Testing six moments of three qubits

X, Y, Z are Pauli matrices. Does any state have these means?
  (a) ⟨X₁Z₃⟩ = −0.7, ⟨Z₁Z₃⟩ = 0.5, ⟨X₁X₂X₃⟩ = 0.1, ⟨X₁Z₂Z₃⟩ = −0.5, ⟨Z₁X₂X₃⟩ = 0, ⟨Z₁Z₂Z₃⟩ = 0.4
  (b) ⟨X₁Z₃⟩ = 0.1, ⟨Z₁Z₃⟩ = 0.4, ⟨X₁X₂X₃⟩ = −0.5, ⟨X₁Z₂Z₃⟩ = −0.5, ⟨Z₁X₂X₃⟩ = −0.8, ⟨Z₁Z₂Z₃⟩ = −0.8
  (c) ⟨X₁Z₃⟩ = 0.5, ⟨Z₁Z₃⟩ = −0.4, ⟨X₁X₂X₃⟩ = 0.2, ⟨X₁Z₂Z₃⟩ = 0.6, ⟨Z₁X₂X₃⟩ = −0.7, ⟨Z₁Z₂Z₃⟩ = −0.1
  (d) ⟨X₁Z₃⟩ = 0.4, ⟨Z₁Z₃⟩ = −0.9, ⟨X₁X₂X₃⟩ = 0.4, ⟨X₁Z₂Z₃⟩ = 0.4, ⟨Z₁X₂X₃⟩ = −0.2, ⟨Z₁Z₂Z₃⟩ = −0.6

(a) For A = x₁ + x₂·iY₁Z₂ + x₃·X₁Z₃ + x₄·Z₁Z₃ + x₅·iX₂Y₃ with real x, every state has ⟨A†A⟩ = xᵀMx ≥ 0. Here Mᵢⱼ is the real part of ⟨Oᵢ†Oⱼ⟩, for the operators O in A:
  M₁₁ = 1; M₁₂ = 0; M₁₃ = ⟨X₁Z₃⟩; M₁₄ = ⟨Z₁Z₃⟩; M₁₅ = 0
  M₂₂ = 1; M₂₃ = −⟨Z₁Z₂Z₃⟩; M₂₄ = ⟨X₁Z₂Z₃⟩; M₂₅ = 0
  M₃₃ = 1; M₃₄ = 0; M₃₅ = ⟨X₁X₂X₃⟩
  M₄₄ = 1; M₄₅ = ⟨Z₁X₂X₃⟩
  M₅₅ = 1
With the given numbers, M = [[1, 0, −0.7, 0.5, 0], [0, 1, −0.4, −0.5, 0], [−0.7, −0.4, 1, 0, 0.1], [0.5, −0.5, 0, 1, 0], [0, 0, 0.1, 0, 1]]. No principal 2 × 2 minor is negative. Completing squares,
  10xᵀMx = (1/10)(x₃ + 10x₅)² + (5/2)(x₁ − x₂ + 2x₄)² + (1/30)(15x₁ + 5x₂ − 14x₃)² + (5/12)(4x₂ − x₃)² + (59/20)x₃².

No square has a negative coefficient, which proves nothing by itself. But the means are those of 2|↑↑↑⟩ − 2|↑↑↓⟩ − |↑↓↑⟩ − |↑↓↓⟩ − 3|↓↑↓⟩ − |↓↓↓⟩ (with Z = 1 on ↑), of squared norm 20.

(b) With the given numbers, M = [[1, 0, 0.1, 0.4, 0], [0, 1, 0.8, −0.5, 0], [0.1, 0.8, 1, 0, −0.5], [0.4, −0.5, 0, 1, −0.8], [0, 0, −0.5, −0.8, 1]]. Completing squares,
  10xᵀMx = (1/10)(10x₁ + x₃ + 4x₄)² + (1/10)(10x₂ + 8x₃ − 5x₄)² + (1/10)(−5x₃ − 8x₄ + 10x₅)² + (1/25)(5x₃ − 2x₄)² − (33/50)x₄².

The squared forms are independent, so a negative coefficient makes xᵀMx negative for some x, and no state has these means. For example, A = 1 − iY₁Z₂ − X₁Z₃ − 3Z₁Z₃ − 3iX₂Y₃ demands 21 − 2⟨X₁Z₃⟩ − 6⟨Z₁Z₃⟩ − 2⟨Z₁Z₂Z₃⟩ + 6⟨X₁Z₂Z₃⟩ + 6⟨X₁X₂X₃⟩ + 18⟨Z₁X₂X₃⟩ ≥ 0, but 21 − 2·0.1 − 6·0.4 − 2·(−0.8) + 6·(−0.5) + 6·(−0.5) + 18·(−0.8) = −0.4.

(c) With the given numbers, M = [[1, 0, 0.5, −0.4, 0], [0, 1, 0.1, 0.6, 0], [0.5, 0.1, 1, 0, 0.2], [−0.4, 0.6, 0, 1, −0.7], [0, 0, 0.2, −0.7, 1]]. Completing squares,
  10xᵀMx = (1/10)(10x₁ + 5x₃ − 4x₄)² + (1/10)(10x₂ + x₃ + 6x₄)² + (1/10)(2x₃ − 7x₄ + 10x₅)² + (7/25)(5x₃ + 2x₄)² − (61/50)x₄².

No state has these means: A = 1 − iY₁Z₂ − X₁Z₃ + 2Z₁Z₃ + 2iX₂Y₃ demands 11 − 2⟨X₁Z₃⟩ + 4⟨Z₁Z₃⟩ − 2⟨Z₁Z₂Z₃⟩ − 4⟨X₁Z₂Z₃⟩ − 4⟨X₁X₂X₃⟩ + 8⟨Z₁X₂X₃⟩ ≥ 0, but 11 − 2·0.5 + 4·(−0.4) − 2·(−0.1) − 4·0.6 − 4·0.2 + 8·(−0.7) = −0.2.

(d) With the given numbers, M = [[1, 0, 0.4, −0.9, 0], [0, 1, 0.6, 0.4, 0], [0.4, 0.6, 1, 0, 0.4], [−0.9, 0.4, 0, 1, −0.2], [0, 0, 0.4, −0.2, 1]]. Completing squares,
  10xᵀMx = (2/5)(5x₂ + 3x₃ + 2x₄)² + (2/5)(2x₃ − x₄ + 5x₅)² + (2/15)(5x₁ + 6x₃ − 2x₄)² + (1/60)(20x₁ − 23x₄)² − (27/20)x₄².

No state has these means: A = 2 − X₁Z₃ + 2Z₁Z₃ + iX₂Y₃ demands 10 − 4⟨X₁Z₃⟩ + 8⟨Z₁Z₃⟩ − 2⟨X₁X₂X₃⟩ + 4⟨Z₁X₂X₃⟩ ≥ 0, but 10 − 4·0.4 + 8·(−0.9) − 2·0.4 + 4·(−0.2) = −0.4.